Positive operators on three qubits: is AB + BA ≥ 0?

X, Y, Z are Pauli matrices, and a string is a product of them. Show that A and B are nonnegative, and decide whether AB + BA ≥ 0, as it would be for numbers.
  (a) A = 5 + 3X₂X₃ − 4Z₃; B = 5 + 3X₁Z₂ + 2Y₁Y₂
  (b) A = 5 + 4X₂X₃ + 2Z₃; B = 4 + 2X₁Z₂ + Y₁Y₂
  (c) A = 4 − 3X₂X₃ − Z₃; B = 7 − 4X₁Z₂ − 3Y₁Y₂
  (d) A = 2 − X₂X₃ − Z₃; B = 8 − 3X₁Z₂ + 4Y₁Y₂

Bounds are rounded outwards (lower ones down, upper ones up).

(a) A sum Σ aP of mutually anticommuting strings squares to Σ a², so it is at least −√(Σ a²). Splitting the terms into such groups,
  3X₂X₃ − 4Z₃ ≥ −√(9 + 16) = −5
and A ≥ 0. Likewise
  3X₁Z₂ + 2Y₁Y₂ ≥ −5 (term by term)
and B ≥ 0. If A and B commuted, that would settle it. But AB − BA = −18iX₁Y₂X₃ + 12iY₁Z₂X₃.

Anticommuting pairs drop out of the symmetric product: AB + BA = 50 + 30X₂X₃ − 24X₁Z₂Z₃ − 16Y₁Y₂Z₃ − 40Z₃ + 30X₁Z₂ + 20Y₁Y₂. The question is whether M = AB + BA = 50 + 2H is nonnegative, where H = 15X₂X₃ − 12X₁Z₂Z₃ − 8Y₁Y₂Z₃ − 20Z₃ + 15X₁Z₂ + 10Y₁Y₂.

Take the state (unnormalized, with Z = 1 on ↑):
  2|↑↑↑⟩ − 3|↑↑↓⟩ + 2|↑↓↑⟩ − 3|↑↓↓⟩ + 2|↓↑↑⟩ + 3|↓↑↓⟩ − 2|↓↓↑⟩ − 3|↓↓↓⟩ on sites 1, 2 and 3, with ⟨Z₃⟩ = ⟨X₁Z₂⟩ = ⟨Y₁Y₂⟩ = −5/13, ⟨X₂X₃⟩ = −12/13, ⟨X₁Z₂Z₃⟩ = ⟨Y₁Y₂Z₃⟩ = 1
This gives ⟨H⟩ = 15·(−12/13) − 12 − 8 − 20·(−5/13) + 15·(−5/13) + 10·(−5/13) = −465/13 ≤ −35.7692. Then ⟨M⟩ = 50 + 2·(−465/13) = −280/13 ≤ −21.5384, so the inequality is false. M's least eigenvalue (uncertified) is about −21.623.

(b) Grouping the terms,
  4X₂X₃ + 2Z₃ ≥ −√(16 + 4) = −2√5
and A ≥ 5 − 2√5 ≥ 0.52. Likewise
  2X₁Z₂ + Y₁Y₂ ≥ −3 (term by term)
and B ≥ 1. But AB − BA = −16iX₁Y₂X₃ + 8iY₁Z₂X₃.

Now AB + BA = 40 + 32X₂X₃ + 8X₁Z₂Z₃ + 4Y₁Y₂Z₃ + 16Z₃ + 20X₁Z₂ + 10Y₁Y₂. The question is whether M = AB + BA = 40 + 2H is nonnegative, where H = 16X₂X₃ + 4X₁Z₂Z₃ + 2Y₁Y₂Z₃ + 8Z₃ + 10X₁Z₂ + 5Y₁Y₂.

Take the state:
  3|↑↑↑⟩ − 2|↑↑↓⟩ + 3|↑↓↑⟩ − 2|↑↓↓⟩ − 3|↓↑↑⟩ − 2|↓↑↓⟩ + 3|↓↓↑⟩ + 2|↓↓↓⟩ on sites 1, 2 and 3, with ⟨Z₃⟩ = 5/13, ⟨X₁Z₂⟩ = ⟨Y₁Y₂⟩ = −5/13, ⟨X₂X₃⟩ = −12/13, ⟨X₁Z₂Z₃⟩ = ⟨Y₁Y₂Z₃⟩ = −1
This gives ⟨H⟩ = 16·(−12/13) + 4·(−1) + 2·(−1) + 8·(5/13) + 10·(−5/13) + 5·(−5/13) = −305/13 ≤ −23.4615. Then ⟨M⟩ = 40 + 2·(−305/13) = −90/13 ≤ −6.9230, so the inequality is false. M's least eigenvalue is about −6.928.

(c) Grouping the terms,
  −3X₂X₃ − Z₃ ≥ −√(9 + 1) = −√10
and A ≥ 4 − √10 ≥ 0.83. Likewise
  −4X₁Z₂ − 3Y₁Y₂ ≥ −7 (term by term)
and B ≥ 0. But AB − BA = −24iX₁Y₂X₃ + 18iY₁Z₂X₃.

Now AB + BA = 56 − 42X₂X₃ + 8X₁Z₂Z₃ + 6Y₁Y₂Z₃ − 14Z₃ − 32X₁Z₂ − 24Y₁Y₂. The question is whether M = AB + BA = 56 + 2H is nonnegative, where H = −21X₂X₃ + 4X₁Z₂Z₃ + 3Y₁Y₂Z₃ − 7Z₃ − 16X₁Z₂ − 12Y₁Y₂.

Take the state:
  2|↑↑↑⟩ + 5|↑↑↓⟩ + 2|↑↓↑⟩ + 5|↑↓↓⟩ − 2|↓↑↑⟩ + 5|↓↑↓⟩ + 2|↓↓↑⟩ − 5|↓↓↓⟩ on sites 1, 2 and 3, with ⟨Z₃⟩ = −21/29, ⟨X₁Z₂⟩ = ⟨Y₁Y₂⟩ = 21/29, ⟨X₂X₃⟩ = 20/29, ⟨X₁Z₂Z₃⟩ = ⟨Y₁Y₂Z₃⟩ = −1
This gives ⟨H⟩ = −21·(20/29) + 4·(−1) + 3·(−1) − 7·(−21/29) − 16·(21/29) − 12·(21/29) = −1064/29 ≤ −36.6896. Then ⟨M⟩ = 56 + 2·(−1064/29) = −504/29 ≤ −17.3793, so the inequality is false. M's least eigenvalue is about −17.397.

(d) Grouping the terms,
  −X₂X₃ − Z₃ ≥ −√(1 + 1) = −√2
and A ≥ 2 − √2 ≥ 0.58. Likewise
  −3X₁Z₂ + 4Y₁Y₂ ≥ −7 (term by term)
and B ≥ 1. But AB − BA = −6iX₁Y₂X₃ − 8iY₁Z₂X₃.

Now AB + BA = 32 − 16X₂X₃ + 6X₁Z₂Z₃ − 8Y₁Y₂Z₃ − 16Z₃ − 12X₁Z₂ + 16Y₁Y₂. The question is whether M = AB + BA = 32 + 2H is nonnegative, where H = −8X₂X₃ + 3X₁Z₂Z₃ − 4Y₁Y₂Z₃ − 8Z₃ − 6X₁Z₂ + 8Y₁Y₂.

Take the state:
  |↑↑↑⟩ − 2|↑↑↓⟩ − |↑↓↑⟩ + 2|↑↓↓⟩ − |↓↑↑⟩ − 2|↓↑↓⟩ − |↓↓↑⟩ − 2|↓↓↓⟩ on sites 1, 2 and 3, with ⟨Z₃⟩ = ⟨Y₁Y₂⟩ = −3/5, ⟨X₁Z₂⟩ = 3/5, ⟨X₂X₃⟩ = 4/5, ⟨X₁Z₂Z₃⟩ = −1, ⟨Y₁Y₂Z₃⟩ = 1
This gives ⟨H⟩ = −8·(4/5) + 3·(−1) − 4 − 8·(−3/5) − 6·(3/5) + 8·(−3/5) = −17. Then ⟨M⟩ = 32 + 2·(−17) = −2, so the inequality is false. M's least eigenvalue is about −2.000.